Barta's bound for the XXZ model on a sawtooth ring of 8 triangles

For 16 spins 1/2, H = Σ (−SᵢˣSⱼˣ − SᵢʸSⱼʸ + SᵢᶻSⱼᶻ) over 24 bonds: the path 1–2–…–16, 1–3, 1–15, 1–16, 3–5, 5–7, 7–9, 9–11, 11–13, 13–15. Bound the lowest energy E with total Sᶻ = 0, and the step from E to the lowest energy with Sᶻ = 1.

Bounds are rounded outwards (lower ones down, upper ones up) unless marked “about”. Errors and the step's range come from the printed bounds.

Every exchange element is −1/2, though the graph has odd loops, so E ≥ min Hψ/ψ for any ψ > 0 on the 12,870 configurations with 8 spins down. If a counts antiparallel bonds, ψ = 1 has Hψ/ψ = 6 − a. As a is at most 16 and averages 24×2×8×8/(16×15) = 64/5, −10 ≤ E ≤ −6.800.

Take ψ = tᵃ with t = 1. Exchanging an antiparallel bond's spins adds −½t^(the change in a) to the diagonal energy. The worst configuration at each a:
a | configurations | down spins of the worst | Hψ/ψ
16 | 2214 | {1,2,4,5,6,8,9,13} | −2 − ½(4 + 10t⁻² + 2t⁻⁴) ≥ −10.000
14 | 4256 | {1,2,4,5,6,8,9,11} | −1 − ½(2t² + 3 + 8t⁻² + t⁻⁴) ≥ −8.000
12 | 3752 | {1,2,4,5,6,8,9,10} | −½(3t² + 1 + 7t⁻² + t⁻⁴) ≥ −6.000
10 | 1904 | {1,2,3,4,6,7,8,10} | 1 − ½(t⁴ + 2t² + 3 + 4t⁻²) ≥ −4.000
8 | 616 | {1…6,8,9} | 2 − ½(t⁴ + 2t² + 2 + 2t⁻² + t⁻⁴) ≥ −2.000
6 | 112 | {1…7,9} | 3 − ½(t⁴ + 3t² + 1 + t⁻²) ≥ 0.000
4 | 16 | {1…8} | 4 − ½(2t⁴ + 2t²) ≥ 2.000
So E ≥ −10.000. No other t does better.

For comparison, H is half the sum of the stars of 2 and 4 bonds around every site, with the minima −(2 + 2)/4 and −(4 + 2)/4, so E ≥ ½(−8×1 − 8×1.5) = −10.

The eigenvector certifies −8.55961 ≤ E ≤ −8.55960. Barta's and Rayleigh's bounds, each optimized, with parameters counted after symmetry and errors relative to that upper end:
  tᵃ (1 parameter): −10.000 (17%) and −8.376 (2.1%)
  a factor per bond (2 parameters): −9.033 (5.5%) and −8.441 (1.4%)
  + pairs at distance 2 (5 parameters): −8.854 (3.4%) and −8.537 (0.26%)
  + all pairs (10 parameters): −8.710 (1.8%) and −8.5560 (0.042%)
Rayleigh's best t is about 1.468, and at its unrounded value Barta's bound is about −11.6.

With 7 spins down, such functions give [−8.578, −8.3975]. So by them alone the step lies between −8.578 + 8.556 = −0.022 and −8.3975 + 8.71 = 0.3125, which doesn't even show its sign. That sector's eigenvector certifies [−8.40139, −8.40138], and the two eigenvectors narrow the difference to [0.15821, 0.15823].